Klein–Gordon levels of a spinless particle in the Pöschl–Teller well, from both sides

In the continuum in two dimensions (ħ = c = 1, unit mass), (E − V)²ψ = (1 − ∇²)ψ with V = −1.2 sech²(0.1r). Bound the lowest positive E for |m| = 2, |m| = 3 and |m| = 4. Errors are relative to the binding energy 1 − E.

Bounds are rounded outwards (lower ones down, upper ones up). Errors come from the printed numbers.

In each sector, and for any φ(r), completing a square gives 1 − ∇² ≥ M = 1 + φ′ + (2|m| + 1)φ/r − φ². A solution needs (E − V)² ≥ M somewhere, and V ≤ 0, so E ≥ inf L with L = V + √M. From above, a trial energy E < 1 is at or above the level once ⟨(E − V)²⟩ ≥ 1 + ⟨p²⟩ in some state, so any reduced radial function u gives E ≤ ⟨V⟩ + √(1 + ⟨p²⟩ − ⟨V²⟩ + ⟨V⟩²). From a simple start, and with coefficients from convex optimization, each step adds the term that does best and can be rounded and proved in interval arithmetic, with near ties going to the shorter formula. A few of the others, picked by rank, are compared with it, using unrounded and uncertified optima. The tables give L at a few radii, the lower bound's error, and the time to round and prove it. Errors are measured from the middle of a validated node count's interval.

Take |m| = 2.
1. With φ = 0.6, M = 3/r + 0.64 and L ≥ 0.152, tightest at r ≈ 4.0.
2. Adding r e^(−0.5r) removes 77% of the error. That gain would be 93% as large with r/√(25 + r²) and 24% with r/√(400 + r²). With φ = 0.98 − 0.7r e^(−0.5r), M = 4.9/r + 0.0396 − 4.2e^(−0.5r) + 1.722r e^(−0.5r) − 0.49r²e^(−r) and L ≥ 0.191, tightest at r ≈ 3.6.
3. Adding e^(−0.5r) removes 75% of the error. That gain would be 97% as large with r/√(4 + r²) and 42% with r/√(25 + r²). With φ = 0.979 − 0.58r e^(−0.5r) − 0.57e^(−0.5r), M = 4.895/r + 0.041559 − 2.85e^(−0.5r)/r − 2.07894e^(−0.5r) + 1.42564r e^(−0.5r) − 0.3249e^(−r) − 0.6612r e^(−r) − 0.3364r²e^(−r) and L ≥ 0.1995, tightest at r ≈ 5.0.
4. Adding r/(400 + r²) removes 41% of the error. That gain would be 98% as large with r e^(−0.05r) and 1.3% with 1/(2 + r). With φ = 0.76 − 0.42r e^(−0.5r) − 0.5e^(−0.5r) + 12.8r/(400 + r²), φ′ + 5φ/r = 3.8/r + 0.21(r − 12)e^(−0.5r) + (0.25 − 2.5/r)e^(−0.5r) + 51.2(600 + r²)/(400 + r²)² and L ≥ 0.2007, tightest at r ≈ 2.5 and 4.9.
A node count gives 0.2024014 < E < 0.2024015.
step | L(2) | L(2.9) | L(4.2) | L(5.7) | L(8) | error | time
1 | 0.310 | 0.190 | 0.153 | 0.199 | 0.337 | 6.3% | 20 ms
2 | 0.242 | 0.195 | 0.192 | 0.201 | 0.233 | 1.4% | 70 ms
3 | 0.2047 | 0.2001 | 0.2003 | 0.2008 | 0.2284 | 0.36% | 0.1 s
4 | 0.2032 | 0.2011 | 0.2012 | 0.2017 | 0.2170 | 0.21% | 0.2 s
u = r^(5/2) e^(−0.65r) has ⟨p²⟩ = 0.4225, ⟨V⟩ ≈ −0.9648 and ⟨V²⟩ ≈ 0.9545, so the root is about 1.1827 and E ≤ 0.218 (2.0%). u = r^(5/2) e^(−1.56√(r² + 100)) has ⟨p²⟩ ≈ 0.4140123, ⟨V⟩ ≈ −0.9813876 and ⟨V²⟩ ≈ 0.9756551, so the root is about 1.1838407 and E ≤ 0.202454 (0.0066%). The Schrödinger level, near 0.2247 with its rest mass, is too high by about 2.8%.

Take |m| = 3.
1. With φ = 0.7, M = 4.9/r + 0.51 and L ≥ 0.276, tightest at r ≈ 4.8.
2. Adding r/(100 + r²) removes 79% of the error. That gain would be 88% as large with r e^(−0.5r). The constant drops out. With φ = 18r/(100 + r²), M = 1 + 144/(100 + r²) − 360r²/(100 + r²)² and L ≥ 0.3104, tightest at r ≈ 5.5.
3. Adding r/(400 + r²) removes 90% of the error. That gain would be 85% as large with r/√(100 + r²). With φ = 9.7r/(100 + r²) + 27.57r/(400 + r²), M = 1 + 77.6/(100 + r²) + 220.56/(400 + r²) − 113.49r²/(100 + r²)² − 534.858r²/((100 + r²)(400 + r²)) − 815.2449r²/(400 + r²)² and L ≥ 0.31865, tightest at r ≈ 4.9.
A node count gives 0.31959929 < E < 0.31959930.
step | L(2) | L(3.7) | L(5) | L(6.6) | L(9) | error | time
1 | 0.567 | 0.305 | 0.277 | 0.321 | 0.443 | 6.4% | 20 ms
2 | 0.3472 | 0.3234 | 0.3117 | 0.3159 | 0.3673 | 1.4% | 50 ms
3 | 0.32297 | 0.31954 | 0.31866 | 0.32013 | 0.32324 | 0.14% | 90 ms
u = r^(7/2) e^(−0.73r) has ⟨p²⟩ = 0.5329, ⟨V⟩ ≈ −0.8950 and ⟨V²⟩ ≈ 0.8280, so the root is about 1.2272 and E ≤ 0.333 (2.0%). u = r^(7/2) e^(−1.35√(r² + 64)) has ⟨p²⟩ ≈ 0.54331988, ⟨V⟩ ≈ −0.91644511 and ⟨V²⟩ ≈ 0.85536845, so the root is about 1.23605140 and E ≤ 0.3196063 (0.0010%).

Take |m| = 4.
1. With φ = 0.8, M = 7.2/r + 0.36 and L ≥ 0.392, tightest at r ≈ 5.6.
2. Adding r/(100 + r²) removes 73% of the error. That gain would be 86% as large with r e^(−0.1r). The constant drops out. With φ = 18r/(100 + r²), M = 1 + 180/(100 + r²) − 360r²/(100 + r²)² and L ≥ 0.4195, tightest at r ≈ 5.7.
3. Adding r/(400 + r²) removes 90% of the error. That gain would be 83% as large with r/√(100 + r²). With φ = 10r/(100 + r²) + 27.46r/(400 + r²), M = 1 + 100/(100 + r²) + 274.6/(400 + r²) − 120r²/(100 + r²)² − 549.2r²/((100 + r²)(400 + r²)) − 808.9716r²/(400 + r²)² and L ≥ 0.42854, tightest at r ≈ 5.6.
A node count gives 0.42950035 < E < 0.42950037.
step | L(3) | L(4.4) | L(5.7) | L(7.3) | L(10) | error | time
1 | 0.563 | 0.418 | 0.393 | 0.426 | 0.535 | 6.6% | 20 ms
2 | 0.4441 | 0.4262 | 0.4196 | 0.4311 | 0.4960 | 1.8% | 40 ms
3 | 0.43269 | 0.42942 | 0.42855 | 0.42990 | 0.43220 | 0.17% | 90 ms
u = r^(9/2) e^(−0.81r) has ⟨p²⟩ = 0.6561, ⟨V⟩ ≈ −0.8364 and ⟨V²⟩ ≈ 0.7277, so the root is about 1.2759 and E ≤ 0.440 (1.8%). u = r^(9/2) e^(−1.36√(r² + 64)) has ⟨p²⟩ ≈ 0.65660586, ⟨V⟩ ≈ −0.85075324 and ⟨V²⟩ ≈ 0.74131944, so the root is about 1.28026071 and E ≤ 0.4295075 (0.0013%).

Without the node counts, the best bounds above put the steps from one of these levels to the next between 0.1161 and 0.1190, and between 0.1089 and 0.1109.